Raising a lower bound with many small moment matrices: 8 electrons in 7 orbitals of the molecule C1=C[SiH]=N1 with its Si–N bond stretched to 1.90 Å

The molecule C₂H₃NSi (SMILES C1=C[SiH]=N1, with its heavy atoms numbered from the left), with its Si–N bond stretched from 1.67 to 1.90 Å. Bond lengths in Å: C2–Si 1.79; C1–N 1.31. We keep 8 electrons in 7 delocalized RHF/6-31G orbitals, named by their main parts, and freeze the other 28. Filled in the mean field: 1 = σ(Si–N) + sp(N), 2 = π(C2–Si) + π(C1–N), 3 = σ(Si–N) − sp(N), 4 = π(C2–Si) − π(C1–N). Empty: 5 = π*(C2–Si) + π*(C1–N), 6 = π*(C2–Si) − π*(C1–N), 7 = σ*(Si–N).

Let a_p and b_p remove an up and a down electron from orbital p, and E_pq = a_p†a_q + b_p†b_q. Then H = Σ h_pq E_pq + ½ Σ (pq|rs) (E_pq E_rs − δ_qr E_ps) is defined by these rounded integrals, with h_pq = h_qp and (pq|rs) = (qp|rs) = (rs|pq). Any others are set to zero. That can drop small repulsion integrals. With that and the rounding, this H is only a model of the active space. Energies are in millihartree.
h11 = −3728, h22 = −2905, h33 = −3341, h44 = −2487, h55 = −2105, h66 = −2466, h77 = −2556, h13 = 94, h17 = 476, h24 = 487, h25 = 87, h26 = −281, h37 = 296, h45 = −177, h46 = 391, h56 = 297
(11|11) = 653, (11|22) = 378, (11|33) = 532, (11|44) = 334, (11|55) = 285, (11|66) = 370, (11|77) = 473, (22|22) = 389, (22|33) = 374, (22|44) = 336, (22|55) = 289, (22|66) = 400, (22|77) = 322, (33|33) = 577, (33|44) = 327, (33|55) = 267, (33|66) = 370, (33|77) = 415, (44|44) = 353, (44|55) = 290, (44|66) = 347, (44|77) = 303, (55|55) = 322, (55|66) = 297, (55|77) = 301, (66|66) = 439, (66|77) = 316, (77|77) = 429
(12|12) = 33, (13|13) = 92, (14|14) = 25, (16|16) = 28, (17|17) = 89, (23|23) = 15, (24|24) = 94, (25|25) = 51, (26|26) = 84, (34|34) = 15, (37|37) = 65, (45|45) = 42, (46|46) = 85, (56|56) = 61
(11|13) = −22, (11|17) = −134, (11|24) = −119, (11|25) = −51, (11|26) = 84, (11|37) = −44, (11|45) = 26, (11|46) = −112, (11|56) = −52, (22|17) = −49, (22|24) = −54, (22|25) = 27, (22|37) = −36, (22|45) = 33, (22|46) = −18, (22|56) = −56, (33|13) = −70, (33|17) = −76, (33|24) = −116, (33|25) = −33, (33|26) = 69, (33|37) = −84, (33|45) = 26, (33|46) = −99, (33|56) = −57, (44|17) = −34, (44|25) = 16, (44|26) = 43, (44|37) = −18, (44|45) = 44, (55|13) = 33, (55|24) = 17, (55|37) = 26, (66|17) = −54, (66|24) = −47, (66|25) = 48, (66|37) = −40, (66|45) = 42, (66|56) = −66, (77|13) = 25, (77|17) = −62, (77|24) = −58, (77|25) = −43, (77|26) = 47, (77|46) = −67
(12|14) = −27, (12|15) = −18, (12|16) = 27, (13|17) = 18, (13|24) = 33, (13|26) = −21, (13|37) = 36, (13|45) = −15, (13|46) = 24, (13|56) = 20, (14|16) = −26, (17|24) = 47, (17|26) = −32, (17|37) = 43, (17|45) = −22, (17|46) = 36, (17|56) = 29, (24|25) = 22, (24|26) = −16, (24|37) = 43, (24|46) = 75, (24|56) = 55, (25|26) = −34, (25|45) = 24, (25|46) = 47, (25|56) = −18, (26|37) = −18, (26|45) = 25, (26|46) = −31, (26|56) = 27, (37|45) = −20, (37|46) = 24, (37|56) = 31, (45|46) = 19, (46|56) = 27

E₀ is the lowest energy of this finite-basis H for 8 electrons with total spin 0. ⟨H⟩ is linear in the moments γ_pq = ⟨E_pq⟩ and Γ(pq|rs) = ⟨E_pq E_rs⟩ − δ_qr γ_ps, the spin-free one- and two-electron reduced density matrices (RDMs). As H is real, we can take the state to be real, with γ_pq = γ_qp and Γ(pq|rs) = Γ(rs|pq) = Γ(qp|sr). Minimizing ⟨H⟩ over all values of the moments that meet a chosen set of necessary conditions is a semidefinite program, and gives a lower bound (the variational 2-RDM method, or bootstrap).

Our operators are the excitations E_pq, the triplet excitations M_pq = √6 b_p†a_q, the singlet pairs S_pq = b_q a_p + b_p a_q, the triplet pairs T_pq = √6 a_q a_p, the hole pairs S† and T†, and c_p = √2 a_p and c†. The square roots only clear fractions. Averaging a state over all directions of its spin leaves γ and Γ unchanged, so we always do so, for trial states too. Then γ and Γ determine the averages of our operators' products, through ⟨a_p†a_q⟩ = γ_pq/2, ⟨a_p†b_r†b_s a_q⟩ = [2Γ(pq|rs) + Γ(ps|rq)]/6 and ⟨a_p†a_r†a_s a_q⟩ = [Γ(pq|rs) − Γ(ps|rq)]/6, and the same with a and b exchanged.

The N-representability conditions that we impose are:
- Sum rules, two for the number of electrons and one for the total spin: Σ γ_pp = 8, Σ_r Γ(pq|rr) = 7γ_pq and Σ_r Γ(pr|rq) = −2γ_pq.
- The square O†O has ⟨O†O⟩ ≥ 0 for every real combination O of the operators in a chosen basis, so that their moment matrix ⟨A†B⟩ is positive semidefinite. It has a block for each type of operator, and the constant 1 counts as type E. Complete blocks give the P (S, T), Q (S†, T†) and G (E, M) conditions.

For a cubic operator O, the three-body terms cancel in the anticommutator {O†, O} = O†O + OO†, which we take as its square. So ⟨{O†, O}⟩ ≥ 0 is one more condition on the same moments (Erdahl). Cubic operators in the basis get blocks of their own, with entries ⟨{A†, B}⟩. The blocks Ec and Ma hold the products E_pq c_r (spin 1/2) and M_pq a_r (spin 3/2), and if complete they give the T2 condition. Sc and Ta hold S_pq c_r (spin 1/2) and T_pq a_r (spin 3/2), and give T1. Not all are independent, as S_pq c_r + S_qr c_p + S_rp c_q = 0.

This H is small enough to diagonalize, so we do that first. To make a trial state, we take the main kets of the exact lowest state, and optimize and round their amplitudes. This trial state, which we don't normalize, gives an upper bound. In its kets, pq creates the singlet pair a_p†b_q† + a_q†b_p†, and pp creates a_p†b_p†.
ψ = 500|11 22 33 44⟩ − 110|11 22 33 45⟩ − 91|11 22 33 55⟩ − 47|11 22 33 66⟩ − 42|11 33 44 66⟩ + 41|11 22 33 46⟩ − 35|11 33 44 55⟩ − 32|11 22 33 56⟩ + 30|11 24 33 56⟩ − 29|11 22 44 77⟩ − 26|22 33 44 77⟩ + 24|11 33 44 56⟩ + 22|11 24 33 55⟩ − 22|11 24 33 66⟩ + 21|11 33 55 66⟩ − 19|11 25 33 46⟩ − 18|11 26 33 44⟩ + 18|13 22 44 77⟩ + 17|11 22 37 45⟩ + 15|11 33 45 66⟩ − 11|11 22 37 44⟩ + 10|11 26 33 55⟩ + 10|17 22 33 45⟩ − 10|17 22 33 46⟩ + 10|17 26 33 44⟩ − 8|11 22 37 46⟩ + 7|11 26 37 44⟩ − 7|22 33 44 66⟩ + 6|11 22 37 55⟩ − 6|11 33 46 55⟩ + 5|11 22 37 56⟩ + 5|11 22 55 77⟩ + 5|22 33 45 77⟩ + 5|22 33 55 77⟩ + 4|11 25 33 44⟩ − 4|13 22 55 77⟩ + 4|17 22 33 56⟩ + 3|11 22 45 77⟩ + 3|11 22 66 77⟩ − 3|11 24 56 77⟩ + 3|11 25 37 46⟩ + 3|11 44 66 77⟩ − 3|13 22 45 77⟩ + 3|22 33 66 77⟩ − 3|24 33 56 77⟩ + 3|33 44 66 77⟩ − 2|11 22 46 77⟩ + 2|11 24 66 77⟩ − 2|11 25 37 44⟩ − 2|11 26 37 55⟩ − 2|11 37 44 56⟩ + 2|13 22 46 77⟩ − 2|13 22 66 77⟩ + 2|13 24 56 77⟩ − 2|13 44 66 77⟩ + 2|17 25 33 66⟩ − 2|17 26 33 45⟩ − 2|17 26 33 55⟩ + 2|22 33 45 66⟩ − 2|22 33 46 77⟩ + 2|24 33 66 77⟩ − |13 24 66 77⟩ − |17 25 33 44⟩ − |17 33 44 56⟩
Its energy is U ≈ −14460.256, and its correlation energy, counted from its first ket, is 86. The orbitals hold 1.99, 1.93, 1.98, 1.78, 0.19, 0.09 and 0.03 electrons, each rounded separately. By the gap we mean U minus the lower bound, and by a gain or loss a rise or fall of the lower bound. We also use E₀ to judge our progress and decide when to stop.

We start with every linear and quadratic operator in the basis. The bound is then −14467.52.

Small matrices are cheaper than large ones, so instead of enlarging that basis we now choose small sets of operators of one type, and require each set's own moment matrix to be positive semidefinite. Sets may overlap. A step can start a new set, extend one, or merge two, and its cost is the number of new entries below the diagonal. At each step we look for moves that would rule out the current minimizer, and shortlist them by cheap estimates that use ψ. We try each candidate by solving again, and keep the one that gains most for its cost. Those that we show or work through are picked afterwards: the best of each sort of move, and a random sample of the others. Choices are made before rounding, and ties or very near ties are broken arbitrarily. Gains, losses and computed bounds follow from the rounded gaps, so a very small gain or loss shows as zero. Moments, matrix entries, weights and other diagnostics are each rounded from unrounded values, so they can disagree in the last digits, or show as zero when small. Numbers are computed in floating point unless they are called proved. Proved bounds are rounded outwards, and the windows between them come from the printed numbers, as do percentages. By the minimizer we mean the optimal moments, taken near their analytic centre if they aren't unique.

The dual solution is a certificate: it writes ⟨H⟩ as the bound plus nonnegative terms, such as weighted squares. A term's slack is its value in ψ, so the slacks add up to the gap and show where the bound, or ψ, falls short. In a tight certificate, an operator's square can therefore have a large weight only if the operator nearly annihilates ψ. A certificate's split into squares isn't unique, so squares that we quote in different places can come from different splits.

Step 1. The gap is 7.26. We try 18 candidates, and show 5.
Terms with most slack, taking at most one from each block: the square of E26 − 0.98 E66 − 0.89 E22 + 3.33 + … with weight 89 has 1.1; the square of S11† − 0.29 S17† + 0.13 S37† + 0.12 S26† + … with weight 120 has 0.6.
candidate | a violated O | ⟨{O†, O}⟩ | in ψ | cost | gain
start {M11a7, M71a3} | M11a7 − 0.04 M71a3 | −0.0025 | 0.00043 | 1 | 0.07
start {M54a6, M55a6, M62a5, M64a6} | M64a6 − 0.7 M54a6 − 0.3 M55a6 + 0.1 M62a5 | −0.045 | 0.018 | 6 | 0.36
start {M54a6, M55a6, M64a6} | M64a6 − 0.9 M54a6 − 0.5 M55a6 | −0.048 | 0.031 | 3 | 0.22
start {S22c6, S44c6, S45c6, S46c2} | S44c6 + S46c2 − 0.5 S22c6 + 0.5 S45c6 | −0.076 | 0.043 | 6 | 0.18
start {S45c2, S55c2, S56c2} | S55c2 − 0.9 S56c2 − 0.7 S45c2 | −0.033 | 0.062 | 3 | 0.05
We start {M54a6, M55a6, M64a6}.

Step 2. The gap is 7.04. We try 20 candidates, and show 6.
The off-diagonal moments that lower the minimizer's energy most, relative to ψ, are γ17 = −0.028 (−0.020 in ψ; coefficient 952 in ⟨H⟩, counting every term with this moment), γ45 = −0.284 (−0.303 in ψ; coefficient −354 in ⟨H⟩), γ46 = 0.135 (0.141 in ψ; coefficient 782 in ⟨H⟩) and Γ(26|26) = −0.21 (−0.17 in ψ; coefficient 84 in ⟨H⟩).
The minimizer has Γ(66|66) = 0.051 (0.038 in ψ) and Γ(46|64) = 0.006 (−0.005 in ψ; coefficient 85 in ⟨H⟩). For A = M64a6, B = M52a6 and C = M62a6,
⟨{A†, A}⟩ = 3γ66 − Γ(44|66) − 2Γ(46|64) − 3Γ(66|66) = 0.043
⟨{A†, B}⟩ = −2Γ(24|65) − Γ(25|64) = 0.062, ⟨{B†, B}⟩ = 3γ55 − 2Γ(22|55) + Γ(22|66) − Γ(25|52) − Γ(26|62) − 2Γ(55|66) − Γ(56|65) = 0.094
⟨{A†, C}⟩ = −Γ(24|66) − 2Γ(26|64) = 0.052, ⟨{B†, C}⟩ = 3γ56 − 2Γ(22|56) − Γ(25|62) − 3Γ(56|66) = −0.015, ⟨{C†, C}⟩ = 3γ66 − Γ(22|66) − 2Γ(26|62) − 3Γ(66|66) = 0.14
So O = A − 0.6B − 0.4C has ⟨{O†, O}⟩ = −0.024, against 0.033 in ψ.
candidate | a violated O | ⟨{O†, O}⟩ | in ψ | cost | gain
add M62a5 to {M54a6, M55a6, M64a6} | M64a6 − 0.3 M54a6 + 0.2 M62a5 | −0.0074 | 0.019 | 3 | 0.14
start {E23c7, E27c1} | E23c7 − E27c1 | −0.0057 | 0.0049 | 1 | 0.01
start {M11a7, M71a3} | M11a7 − 0.04 M71a3 | −0.0023 | 0.00043 | 1 | 0.06
start {M41a7, M43a7} | M41a7 + M43a7 | −0.022 | 0.0035 | 1 | 0.04
start {M52a6, M62a6, M64a6} | M64a6 − 0.6 M52a6 − 0.4 M62a6 | −0.024 | 0.033 | 3 | 0.10
start {S22c6, S44c6, S46c2, S55c6} | S44c6 + 0.9 S46c2 − 0.5 S22c6 + 0.1 S55c6 | −0.047 | 0.034 | 6 | 0.11
We start {M11a7, M71a3}.

Step 3. The gap is 6.98. We try 20 candidates, and show 7.
The minimizer has Γ(22|66) = 0.092 (0.105 in ψ) and Γ(22|44) = 3.447 (3.473 in ψ). For A = S26c4 and B = S66c2,
⟨{A†, A}⟩ = 4 − 2γ22 − 2γ44 − 2γ66 + Γ(22|44) + 2Γ(22|66) + 2Γ(26|62) + Γ(44|66) = 0.012
⟨{A†, B}⟩ = 2γ46 + 2Γ(24|62) − 2Γ(46|66) = 0.052, ⟨{B†, B}⟩ = 8 − 4γ22 − 8γ66 + 4Γ(22|66) + 4Γ(66|66) = 0.11
So O = A − 0.4B has ⟨{O†, O}⟩ = −0.012, against 0.025 in ψ.
candidate | a violated O | ⟨{O†, O}⟩ | in ψ | cost | gain
add M62a5 to {M54a6, M55a6, M64a6} | M64a6 − 0.3 M54a6 + 0.2 M62a5 | −0.0077 | 0.019 | 3 | 0.14
add M33a7 to {M11a7, M71a3} | M11a7 − 0.8 M33a7 − 0.06 M71a3 | −0.0040 | 0.0010 | 2 | 0.07
start {E23c7, E27c1} | E23c7 − E27c1 | −0.0061 | 0.0049 | 1 | 0.01
start {M22a4, M22a5, M52a6} | M22a4 − 0.5 M22a5 + 0.4 M52a6 | −0.024 | 0.015 | 3 | 0.12
start {S26c4, S66c2} | S26c4 − 0.4 S66c2 | −0.012 | 0.025 | 1 | 0.05
start {S55c2, S55c4, S56c4, S66c2} | S66c2 − 0.7 S55c4 − 0.6 S55c2 + 0.2 S56c4 | −0.030 | 0.014 | 6 | 0.03
start {S57c1, S67c1} | S57c1 + 0.8 S67c1 | −0.0073 | 0.013 | 1 | 0.01
We start {S26c4, S66c2}.

Step 4. The gap is 6.93. We try 19 candidates, and show 5.
The minimizer has Γ(22|66) = 0.094 (0.105 in ψ) and Γ(22|44) = 3.448 (3.473 in ψ). For A = S26c4, B = S66c2 and C = S22c6,
⟨{A†, A}⟩ = 4 − 2γ22 − 2γ44 − 2γ66 + Γ(22|44) + 2Γ(22|66) + 2Γ(26|62) + Γ(44|66) = 0.020
⟨{A†, B}⟩ = 2γ46 + 2Γ(24|62) − 2Γ(46|66) = 0.048, ⟨{B†, B}⟩ = 8 − 4γ22 − 8γ66 + 4Γ(22|66) + 4Γ(66|66) = 0.115
⟨{A†, C}⟩ = 2γ24 − 2Γ(22|24) + 2Γ(26|64) = −0.048, ⟨{B†, C}⟩ = 4γ26 − 4Γ(22|26) − 4Γ(26|66) = −0.013, ⟨{C†, C}⟩ = 8 − 8γ22 − 4γ66 + 4Γ(22|22) + 4Γ(22|66) = 0.17
So O = A − 0.4B + 0.2C has ⟨{O†, O}⟩ = −0.010, against 0.019 in ψ.
candidate | a violated O | ⟨{O†, O}⟩ | in ψ | cost | gain
add S22c6 to {S26c4, S66c2} | S26c4 − 0.4 S66c2 + 0.2 S22c6 | −0.010 | 0.019 | 2 | 0.11
add S45c6 to {S26c4, S66c2} | S26c4 − 0.4 S66c2 − 0.1 S45c6 | −0.0050 | 0.022 | 2 | 0.05
add S56c2 to {S26c4, S66c2} | S26c4 − 0.5 S66c2 + 0.3 S56c2 | −0.0077 | 0.030 | 2 | 0.07
start {E61c7, E63c7, E67c3} | E67c3 − 0.8 E61c7 − 0.7 E63c7 | −0.028 | 0.024 | 3 | 0.07
start {T15a7, T35a7} | T15a7 + T35a7 | −0.052 | 0.0033 | 1 | 0.33
We start {T15a7, T35a7}.

Step 5. The gap is 6.60. We try 18 candidates, and show 4.
Slack in each block or other part of the certificate, leaving out any that rounds to zero: E 3.7, M 0.9, S 0.4, S† 1.0, T† 0.3, Ma 0.3.
The minimizer has γ55 = 0.208 (0.193 in ψ) and Γ(22|66) = 0.092 (0.105 in ψ). For A = S26c5 and B = S46c5,
⟨{A†, A}⟩ = 4 − 2γ22 − 2γ55 − 2γ66 + Γ(22|55) + 2Γ(22|66) + 2Γ(26|62) + Γ(55|66) = 0.015
⟨{A†, B}⟩ = −2γ24 + Γ(24|55) + 2Γ(24|66) + 2Γ(26|64) = −0.074, ⟨{B†, B}⟩ = 4 − 2γ44 − 2γ55 − 2γ66 + Γ(44|55) + 2Γ(44|66) + 2Γ(46|64) + Γ(55|66) = 0.22
So O = A + 0.3B has ⟨{O†, O}⟩ = −0.010, against 0.019 in ψ.
candidate | a violated O | ⟨{O†, O}⟩ | in ψ | cost | gain
add T24a6 to {T15a7, T35a7} | T24a6 | −0.0074 | 0.0010 | 2 | 0.15
start {M51a7, M53a7} | M53a7 + 0.9 M51a7 | −0.017 | 0.0071 | 1 | 0.05
start {S26c5, S46c5} | S26c5 + 0.3 S46c5 | −0.010 | 0.019 | 1 | 0.04
start {T24a6, T25a6} | T25a6 + 0.7 T24a6 | −0.017 | 0.0002 | 1 | 0.24
We start {T24a6, T25a6}.

Step 6. The gap is 6.36. We try 21 candidates, and show 8.
The minimizer has Γ(33|77) = 0.039 (0.031 in ψ) and Γ(37|37) = −0.132 (−0.107 in ψ; coefficient 65 in ⟨H⟩). For A = M31a7, B = M11a7 and C = M71a3,
⟨{A†, A}⟩ = 3γ33 − 2Γ(11|33) + Γ(11|77) − Γ(13|31) − Γ(17|71) − 2Γ(33|77) − Γ(37|73) = 0.0247
⟨{A†, B}⟩ = 3γ13 − 3Γ(11|13) − 2Γ(13|77) − Γ(17|73) = 0.0119, ⟨{B†, B}⟩ = 3γ11 − 3Γ(11|11) − Γ(11|77) − 2Γ(17|71) = 0.008
⟨{A†, C}⟩ = −3Γ(37|37) = 0.395, ⟨{B†, C}⟩ = −3Γ(17|37) = 0.214, ⟨{C†, C}⟩ = 3γ77 + Γ(11|33) − 2Γ(11|77) − Γ(13|31) − Γ(17|71) − 2Γ(33|77) − Γ(37|73) = 5.86
So O = A + 0.7B − 0.1C has ⟨{O†, O}⟩ = −0.0051, against 0.0055 in ψ.
candidate | a violated O | ⟨{O†, O}⟩ | in ψ | cost | gain
add M62a5 to {M54a6, M55a6, M64a6} | M64a6 − 0.6 M54a6 − 0.3 M55a6 + 0.2 M62a5 | −0.011 | 0.018 | 3 | 0.08
add M31a7 to {M11a7, M71a3} | M31a7 + 0.7 M11a7 − 0.1 M71a3 | −0.0051 | 0.0055 | 2 | 0.04
add M33a7 to {M11a7, M71a3} | M11a7 − 0.9 M33a7 − 0.07 M71a3 | −0.0064 | 0.0011 | 2 | 0.11
add T13a5 to {T15a7, T35a7} | T15a7 + 0.7 T35a7 − 0.1 T13a5 | −0.0059 | 0.0024 | 2 | 0.02
start {M51a7, M53a7, M63a7} | M53a7 + 0.8 M51a7 − 0.5 M63a7 | −0.023 | 0.014 | 3 | 0.08
start {S26c5, S46c5} | S26c5 + 0.3 S46c5 | −0.0049 | 0.019 | 1 | 0.01
start {T24a5, T25a6} | T25a6 + 0.4 T24a5 | −0.0024 | 0.00008 | 1 | 0.02
start {T25a6, T45a6} | T45a6 + 0.9 T25a6 | −0.020 | 0.0001 | 1 | 0.10
We start {T25a6, T45a6}.

Step 7. The gap is 6.26. We try 18 candidates, and show 5.
The minimizer has Γ(55|77) = 0.023 (0.009 in ψ) and Γ(33|55) = 0.401 (0.380 in ψ). For A = M53a7 and B = M51a7,
⟨{A†, A}⟩ = 3γ55 − 2Γ(33|55) + Γ(33|77) − Γ(35|53) − Γ(37|73) − 2Γ(55|77) − Γ(57|75) = 0.026
⟨{A†, B}⟩ = −2Γ(13|55) + Γ(13|77) − Γ(15|53) − Γ(17|73) = −0.037, ⟨{B†, B}⟩ = 3γ55 − 2Γ(11|55) + Γ(11|77) − Γ(15|51) − Γ(17|71) − 2Γ(55|77) − Γ(57|75) = 0.032
So O = A + 0.9B has ⟨{O†, O}⟩ = −0.015, against 0.0071 in ψ.
candidate | a violated O | ⟨{O†, O}⟩ | in ψ | cost | gain
add M33a7 to {M11a7, M71a3} | M11a7 − 0.9 M33a7 − 0.07 M71a3 | −0.0070 | 0.0011 | 2 | 0.13
start {M31a7, M71a3} | M31a7 − 0.07 M71a3 | −0.0014 | 0.0035 | 1 | 0.01
start {M51a7, M53a7} | M53a7 + 0.9 M51a7 | −0.015 | 0.0071 | 1 | 0.05
start {S25c4, S45c2, S55c2, S56c2} | S55c2 − 0.7 S56c2 − 0.5 S45c2 + 0.4 S25c4 | −0.033 | 0.028 | 6 | 0.08
start {S26c4, S44c5, S44c6, S45c6} | S44c5 + S44c6 + 0.8 S45c6 − 0.7 S26c4 | −0.051 | 0.051 | 6 | 0.08
We add M33a7 to {M11a7, M71a3}.

Step 8. The gap is 6.13. We try 18 candidates, and show 7.
The minimizer has Γ(55|77) = 0.023 (0.009 in ψ) and Γ(33|55) = 0.401 (0.380 in ψ). For A = M53a7 and B = M51a7,
⟨{A†, A}⟩ = 3γ55 − 2Γ(33|55) + Γ(33|77) − Γ(35|53) − Γ(37|73) − 2Γ(55|77) − Γ(57|75) = 0.026
⟨{A†, B}⟩ = −2Γ(13|55) + Γ(13|77) − Γ(15|53) − Γ(17|73) = −0.038, ⟨{B†, B}⟩ = 3γ55 − 2Γ(11|55) + Γ(11|77) − Γ(15|51) − Γ(17|71) − 2Γ(55|77) − Γ(57|75) = 0.034
So O = A + 0.9B has ⟨{O†, O}⟩ = −0.015, against 0.0071 in ψ.
candidate | a violated O | ⟨{O†, O}⟩ | in ψ | cost | gain
merge {T24a6, T25a6} and {T25a6, T45a6} | T24a6 − 0.6 T45a6 | −0.0024 | 0.0010 | 1 | 0.02
add M62a5 to {M54a6, M55a6, M64a6} | M64a6 − 0.6 M54a6 − 0.3 M55a6 + 0.2 M62a5 | −0.010 | 0.018 | 3 | 0.08
add T13a5 to {T15a7, T35a7} | T15a7 + 0.8 T35a7 − 0.1 T13a5 | −0.0046 | 0.0024 | 2 | 0.02
add T13a7 to {T15a7, T35a7} | T13a7 | −0.0029 | 0 | 2 | 0.04
add T24a5 to {T25a6, T45a6} | T25a6 + 0.9 T24a5 | −0.0027 | 0.00008 | 2 | 0.03
start {M51a7, M53a7} | M53a7 + 0.9 M51a7 | −0.015 | 0.0071 | 1 | 0.04
start {S25c6, S44c5, S44c6, S45c6} | S44c5 + S44c6 + 0.7 S45c6 − 0.2 S25c6 | −0.035 | 0.059 | 6 | 0.05
We start {M51a7, M53a7}.

Step 9. The gap is 6.09. We try 18 candidates, and show 4.
candidate | a violated O | ⟨{O†, O}⟩ | in ψ | cost | gain
add M42a6 to {M54a6, M55a6, M64a6} | M64a6 − 0.9 M54a6 − 0.6 M55a6 − 0.4 M42a6 | −0.017 | 0.039 | 3 | 0.08
add S22c6 to {S26c4, S66c2} | S26c4 − 0.4 S66c2 + 0.3 S22c6 | −0.010 | 0.021 | 2 | 0.03
start {M22a4, M62a6, M64a6} | M22a4 + 0.8 M64a6 − 0.5 M62a6 | −0.025 | 0.035 | 3 | 0.07
start {S22c6, S26c4, S44c6, S56c4} | S26c4 + 0.4 S56c4 + 0.3 S22c6 − 0.2 S44c6 | −0.0093 | 0.025 | 6 | 0.02
We add M42a6 to {M54a6, M55a6, M64a6}.

Step 10. The gap is 6.01. We try 18 candidates, and show 5.
The minimizer has Γ(66|66) = 0.049 (0.038 in ψ) and Γ(55|66) = 0.062 (0.046 in ψ). For A = M65a6, B = M55a6, C = M42a6 and D = M54a6,
⟨{A†, A}⟩ = 3γ66 − Γ(55|66) − 2Γ(56|65) − 3Γ(66|66) = 0.071
⟨{A†, B}⟩ = 3γ56 − 3Γ(55|56) − 3Γ(56|66) = −0.1080, ⟨{B†, B}⟩ = 3γ55 − 3Γ(55|55) − Γ(55|66) − 2Γ(56|65) = 0.283
⟨{A†, C}⟩ = −Γ(24|65) − 2Γ(25|64) = −0.0497, ⟨{B†, C}⟩ = −Γ(24|55) − 2Γ(25|54) = −0.013, ⟨{C†, C}⟩ = 3γ44 − 2Γ(22|44) + Γ(22|66) − Γ(24|42) − Γ(26|62) − 2Γ(44|66) − Γ(46|64) = 0.086
⟨{A†, D}⟩ = −3Γ(45|65) = 0.078, ⟨{B†, D}⟩ = −3Γ(45|55) + Γ(45|66) − Γ(46|65) = −0.245, ⟨{C†, D}⟩ = −3Γ(24|54) = −0.004, ⟨{D†, D}⟩ = 3γ55 − 2Γ(44|55) + Γ(44|66) − Γ(45|54) − Γ(46|64) − 2Γ(55|66) − Γ(56|65) = 0.261
So O = A + 0.7B + 0.6C + 0.4D has ⟨{O†, O}⟩ = −0.016, against 0.018 in ψ.
candidate | a violated O | ⟨{O†, O}⟩ | in ψ | cost | gain
add M65a6 to {M42a6, M54a6, M55a6, M64a6} | M65a6 + 0.7 M55a6 + 0.6 M42a6 + 0.4 M54a6 | −0.016 | 0.018 | 4 | 0.02
add S22c6 to {S26c4, S66c2} | S26c4 − 0.4 S66c2 + 0.3 S22c6 | −0.011 | 0.021 | 2 | 0.03
add T13a7 to {T15a7, T35a7} | T13a7 | −0.0028 | 0 | 2 | 0.03
start {M22a4, M55a6, M62a6, M64a6} | M22a4 − 0.6 M62a6 + 0.6 M64a6 − 0.2 M55a6 | −0.032 | 0.028 | 6 | 0.11
start {M22a4, M62a6, M64a6} | M22a4 + 0.7 M64a6 − 0.5 M62a6 | −0.024 | 0.028 | 3 | 0.06
We start {M22a4, M62a6, M64a6}.

Step 11. The gap is 5.95. We try 18 candidates, and show 6.
The minimizer has Γ(66|66) = 0.046 (0.038 in ψ) and Γ(24|66) = 0.021 (0.028 in ψ; coefficient −94 in ⟨H⟩). For A = M22a4, B = M64a6, C = M62a6 and D = M65a6,
⟨{A†, A}⟩ = 3γ22 − 3Γ(22|22) − Γ(22|44) − 2Γ(24|42) = 0.0335
⟨{A†, B}⟩ = Γ(22|66) + 2Γ(26|62) = −0.0125, ⟨{B†, B}⟩ = 3γ66 − Γ(44|66) − 2Γ(46|64) − 3Γ(66|66) = 0.061
⟨{A†, C}⟩ = −Γ(24|66) − 2Γ(26|64) = 0.0503, ⟨{B†, C}⟩ = −Γ(24|66) − 2Γ(26|64) = 0.0503, ⟨{C†, C}⟩ = 3γ66 − Γ(22|66) − 2Γ(26|62) − 3Γ(66|66) = 0.161
⟨{A†, D}⟩ = 0, ⟨{B†, D}⟩ = −Γ(45|66) − 2Γ(46|65) = −0.001, ⟨{C†, D}⟩ = −Γ(25|66) − 2Γ(26|65) = 0.045, ⟨{D†, D}⟩ = 3γ66 − Γ(55|66) − 2Γ(56|65) − 3Γ(66|66) = 0.077
So O = A + 0.7B − 0.6C + 0.3D has ⟨{O†, O}⟩ = −0.0085, against 0.024 in ψ.
candidate | a violated O | ⟨{O†, O}⟩ | in ψ | cost | gain
merge {M42a6, M54a6, M55a6, M64a6} and {M22a4, M62a6, M64a6} | M22a4 − 0.6 M62a6 + 0.4 M54a6 | −0.0056 | 0.010 | 6 | 0.07
add M22a6 to {M22a4, M62a6, M64a6} | M22a4 + 0.7 M64a6 − 0.5 M62a6 + 0.3 M22a6 | −0.0086 | 0.030 | 3 | 0.05
add M65a6 to {M22a4, M62a6, M64a6} | M22a4 + 0.7 M64a6 − 0.6 M62a6 + 0.3 M65a6 | −0.0085 | 0.024 | 3 | 0.05
add T13a7 to {T15a7, T35a7} | T13a7 | −0.0029 | 0 | 2 | 0.04
add T24a5 to {T25a6, T45a6} | T24a5 + 0.6 T25a6 | −0.0039 | 0.00003 | 2 | 0.02
start {T24a5, T25a6} | T24a5 + 0.6 T25a6 | −0.0039 | 0.00003 | 1 | 0.01
We add T13a7 to {T15a7, T35a7}.

Step 12. The gap is 5.91. We try 19 candidates, and show 6.
The minimizer has γ55 = 0.203 (0.193 in ψ) and Γ(56|56) = 0.039 (0.031 in ψ; coefficient 61 in ⟨H⟩). For A = S66c2, B = S55c2, C = S55c4 and D = S45c6,
⟨{A†, A}⟩ = 8 − 4γ22 − 8γ66 + 4Γ(22|66) + 4Γ(66|66) = 0.109
⟨{A†, B}⟩ = 4Γ(56|56) = 0.154, ⟨{B†, B}⟩ = 8 − 4γ22 − 8γ55 + 4Γ(22|55) + 4Γ(55|55) = 0.319
⟨{A†, C}⟩ = 0, ⟨{B†, C}⟩ = −4γ24 + 4Γ(24|55) = −0.143, ⟨{C†, C}⟩ = 8 − 4γ44 − 8γ55 + 4Γ(44|55) + 4Γ(55|55) = 0.145
⟨{A†, D}⟩ = −2Γ(24|65) − 2Γ(25|64) = 0.01, ⟨{B†, D}⟩ = 2Γ(26|54) = 0.05, ⟨{C†, D}⟩ = 2γ56 + 2Γ(45|64) − 2Γ(55|56) = −0.11, ⟨{D†, D}⟩ = 4 − 2γ44 − 2γ55 − 2γ66 + 2Γ(44|55) + Γ(44|66) + 2Γ(45|54) + Γ(55|66) = 0.36
So O = A − 0.8B − 0.8C − 0.1D has ⟨{O†, O}⟩ = −0.031, against 0.021 in ψ.
candidate | a violated O | ⟨{O†, O}⟩ | in ψ | cost | gain
merge {M42a6, M54a6, M55a6, M64a6} and {M22a4, M62a6, M64a6} | M22a4 − 0.6 M62a6 + 0.4 M54a6 | −0.0057 | 0.010 | 6 | 0.07
add M44a5 to {M22a4, M62a6, M64a6} | M22a4 + 0.6 M64a6 − 0.5 M62a6 + 0.2 M44a5 | −0.0052 | 0.020 | 3 | 0.03
add T24a5 to {T25a6, T45a6} | T24a5 + 0.5 T25a6 | −0.0071 | 0.00002 | 2 | 0.05
start {S45c6, S55c2, S55c4, S66c2} | S66c2 − 0.8 S55c2 − 0.8 S55c4 − 0.1 S45c6 | −0.031 | 0.021 | 6 | 0.03
start {S55c2, S55c4, S66c2} | S66c2 − 0.8 S55c2 − 0.7 S55c4 | −0.023 | 0.027 | 3 | 0.02
start {T24a5, T25a6} | T24a5 + 0.5 T25a6 | −0.0071 | 0.00002 | 1 | 0.04
We start {T24a5, T25a6}.

Step 13. The gap is 5.87. We try 20 candidates, and show 6.
candidate | a violated O | ⟨{O†, O}⟩ | in ψ | cost | gain
merge {T25a6, T45a6} and {T24a5, T25a6} | T25a6 + 0.9 T24a5 + 0.7 T45a6 | −0.0026 | 0.00008 | 1 | 0.01
add M44a5 to {M22a4, M62a6, M64a6} | M22a4 + 0.6 M64a6 − 0.5 M62a6 + 0.2 M44a5 | −0.0057 | 0.020 | 3 | 0.03
add M54a6 to {M22a4, M62a6, M64a6} | M22a4 − 0.6 M62a6 + 0.4 M54a6 | −0.0063 | 0.010 | 3 | 0.06
add M62a5 to {M22a4, M62a6, M64a6} | M22a4 + 0.9 M64a6 − 0.6 M62a6 + 0.2 M62a5 | −0.0086 | 0.022 | 3 | 0.04
add M64a5 to {M22a4, M62a6, M64a6} | M22a4 − 0.9 M62a6 − 0.6 M64a5 + 0.6 M64a6 | −0.010 | 0.016 | 3 | 0.04
start {T13a5, T15a7, T35a7} | T15a7 + 0.8 T35a7 − 0.1 T13a5 | −0.0052 | 0.0024 | 3 | 0.02
We add M54a6 to {M22a4, M62a6, M64a6}.

We stop here, because our limited search finds no candidate that gains much for its cost, though a wider one might. We end with 9 sets and 23 entries, for which the bound is −14466.07 and the gap is 5.81:
set | loss if removed
M11a7, M33a7, M71a3 | 0.22
M51a7, M53a7 | 0.06
M42a6, M54a6, M55a6, M64a6 | 0.21
M22a4, M54a6, M62a6, M64a6 | 0.13
S26c4, S66c2 | 0.00
T24a6, T25a6 | 0.16
T25a6, T45a6 | 0.19
T13a7, T15a7, T35a7 | 0.08
T24a5, T25a6 | 0.04
Merging all the sets of each type would take 77 entries and leave a gap of 5.78.

Completing every cubic block would leave a gap of 1.110.

The sum-of-squares certificate for the conditions that we chose, rounded to rational numbers and verified in exact arithmetic, proves E₀ ≥ −14466.07. These are some of its main squares:
weight | operator | slack
291 | E17 + 0.25 E37 + 0.2 E55 + 0.15 E24 + … | 0.6
136 | E26 − 0.39 E46 − 0.32 E66 + 1.08 + … | 0.7
87 | E46 + 0.61 E24 + 0.6 E25 − 1.69 + … | 0.4
39 | M11a7 − 0.7 M33a7 − 0.06 M71a3 | 0.03
10 | M22a4 − 0.58 M62a6 + 0.28 M64a6 + 0.25 M54a6 | 0.1
5.8 | M64a6 − 0.95 M54a6 − 0.58 M55a6 − 0.31 M42a6 | 0.2
Since E17 puts an electron into the nearly full σ(Si–N) + sp(N), it nearly annihilates ψ, and its square averages to only 0.016 there.
Since E26 puts an electron into the nearly full π(C2–Si) + π(C1–N), it nearly annihilates ψ, and its square averages to only 0.035 there.
To see why M11a7 and M71a3 go together, note that M11a7|13 22 44 77⟩ = M71a3|11 22 33 44⟩. These kets have amplitudes 18 and 500 in ψ, so they cancel in M11a7 − 0.036 M71a3. Its square averages to 0.00030 in ψ, against 0.0076 for M11a7 alone.

With the trial state, we have proved −14466.07 ≤ E₀ ≤ −14460.25, a window of 5.82, or 6.8% of ψ's correlation energy. Our earlier diagonalization gave E₀ ≈ −14460.96, so the lower bound is off by 5.11 and the upper by 0.71.